The best order of 9 unequal ions in a linear harmonic trap

9 classical particles move on the x axis: 7 of kind A (charge q = 3, trap energy 1.5x² + 0.3x) and 2 of kind B (charge q = 4, trap energy 2x² − 0.8x). A pair at distance r adds qq′/r. Find the order in the ground state, and enclose its energy E₀.

Bounds, including the cost of other orders, are rounded outwards (lower ones down, upper ones up), and the closest rival's energy down and its slack up. Percentages come from the printed bounds.

In a fixed order each pair energy is convex in x′ − x, so it lies above its tangent at trial positions, a constant force qq′/r². The particles then decouple. With G the net force on one from the others and the linear term, minimizing kx²/2 − Gx, where k = q, gives E ≥ E_trial − Σ (kx − G)²/(2k) for that whole order. Take AAAAAAABB at −4.1, −2.97, −2.02, −1.14, −0.29, 0.56, 1.43, 2.47, 3.8. For each later particle, a row gives the distance, the pair energy and the force on that particle.
A₁ | 1.13, 7.965, 7.048 | 2.08, 4.327, 2.08 | 2.96, 3.041, 1.027 | 3.81, 2.362, 0.62 | 4.66, 1.931, 0.414 | 5.53, 1.627, 0.294 | 6.57, 1.826, 0.278 | 7.9, 1.519, 0.192
A₂ | 0.95, 9.474, 9.972 | 1.83, 4.918, 2.687 | 2.68, 3.358, 1.253 | 3.53, 2.55, 0.722 | 4.4, 2.045, 0.465 | 5.44, 2.206, 0.405 | 6.77, 1.773, 0.262
A₃ | 0.88, 10.227, 11.622 | 1.73, 5.202, 3.007 | 2.58, 3.488, 1.352 | 3.45, 2.609, 0.756 | 4.49, 2.673, 0.595 | 5.82, 2.062, 0.354
A₄ | 0.85, 10.588, 12.457 | 1.7, 5.294, 3.114 | 2.57, 3.502, 1.363 | 3.61, 3.324, 0.921 | 4.94, 2.429, 0.492
A₅ | 0.85, 10.588, 12.457 | 1.72, 5.233, 3.042 | 2.76, 4.348, 1.575 | 4.09, 2.934, 0.717
A₆ | 0.87, 10.345, 11.891 | 1.91, 6.283, 3.289 | 3.24, 3.704, 1.143
A₇ | 1.04, 11.538, 11.095 | 2.37, 5.063, 2.136
B₈ | 1.33, 12.03, 9.045
particle | G | kx | slack
A₁ | −12.253 | −12.3 | 0.00037
A₂ | −9.018 | −8.91 | 0.0019
A₃ | −5.934 | −6.06 | 0.0026
A₄ | −3.311 | −3.42 | 0.0020
A₅ | −0.754 | −0.87 | 0.0022
A₆ | 1.436 | 1.68 | 0.0099
A₇ | 4.28 | 4.29 | 1.7×10⁻⁵
B₈ | 9.913 | 9.88 | 0.00014
B₉ | 15.141 | 15.2 | 0.00044
The rows' pair energies sum to 24.598 + 26.324 + 26.261 + 25.137 + 23.103 + 20.332 + 16.601 + 12.03, and the trap adds 83.687. The minimum for AAAAAAABB is therefore in [258.053, 258.074].

trial for AAAAAAABB | lower | upper | gap/E₀
equal spacing 1 from −4.3, matched to the equilibrium | 228 | 262 | 13%
equilibrium rounded to 0.1 | 249.9 | 258.4 | 3.3%
equilibrium rounded to 0.01 | 258.053 | 258.074 | 0.0081%
equilibrium rounded to 0.001 | 258.07178 | 258.07217 | 0.00015%

The closest rival, AAAAAABAB, taken at −4.09, −2.96, −2.01, −1.13, −0.28, 0.57, 1.55, 2.58, 3.8, has the unbalanced forces 0.007, −0.153, 0.072, 0.037, 0.016, 0.177, −0.209, 0.113, −0.001, so it can't go below its energy less its slack, 258.795 − 0.018 = 258.777. Certifying all 36 orders at their equilibria, in interval arithmetic, took 0.1 s. The table has the lowest 14 and the highest two.
rank | order | spacings | E, at least
1 | AAAAAAABB | 1.13, 0.95, 0.88, 0.85, 0.84, 0.87, 1.04, 1.33 | 258.07215
2 | AAAAAABAB | 1.13, 0.95, 0.88, 0.85, 0.85, 0.98, 1.03, 1.22 | 258.794
3 | AAAAAABBA | 1.13, 0.96, 0.88, 0.85, 0.85, 0.98, 1.15, 1.24 | 259.40
4 | AAAAABAAB | 1.13, 0.96, 0.88, 0.86, 0.95, 0.96, 0.94, 1.21 | 259.63
5 | AAAAABABA | 1.13, 0.96, 0.88, 0.86, 0.95, 0.97, 1.06, 1.23 | 260.21
6 | AAAABAAAB | 1.13, 0.96, 0.89, 0.96, 0.93, 0.87, 0.94, 1.21 | 260.58
7 | AAAAABBAA | 1.13, 0.96, 0.89, 0.86, 0.96, 1.08, 1.05, 1.13 | 260.96
8 | AAAABAABA | 1.13, 0.96, 0.89, 0.96, 0.93, 0.88, 1.05, 1.23 | 261.15
9 | AAABAAAAB | 1.13, 0.97, 0.99, 0.93, 0.84, 0.87, 0.93, 1.21 | 261.65
10 | AAAABABAA | 1.13, 0.96, 0.89, 0.96, 0.94, 0.98, 1.05, 1.12 | 261.88
11 | AAABAAABA | 1.14, 0.97, 0.99, 0.93, 0.84, 0.87, 1.05, 1.23 | 262.22
12 | AAAABBAAA | 1.13, 0.96, 0.89, 0.97, 1.04, 0.97, 0.95, 1.12 | 262.72
13 | AABAAAAAB | 1.14, 1.08, 0.95, 0.84, 0.84, 0.86, 0.93, 1.21 | 262.89
14 | AAABAABAA | 1.14, 0.97, 1.00, 0.93, 0.85, 0.98, 1.04, 1.12 | 262.94
35 | BABAAAAAA | 1.16, 1.03, 0.93, 0.83, 0.83, 0.87, 0.94, 1.12 | 271.53
36 | BBAAAAAAA | 1.28, 0.98, 0.84, 0.82, 0.83, 0.87, 0.94, 1.12 | 272.92
The first equilibrium's energy is at most 258.07216. So 258.07215 ≤ E₀ ≤ 258.07216, and the ground state is AAAAAAABB. Any other order costs at least 0.72 more, about 0.28% of E₀.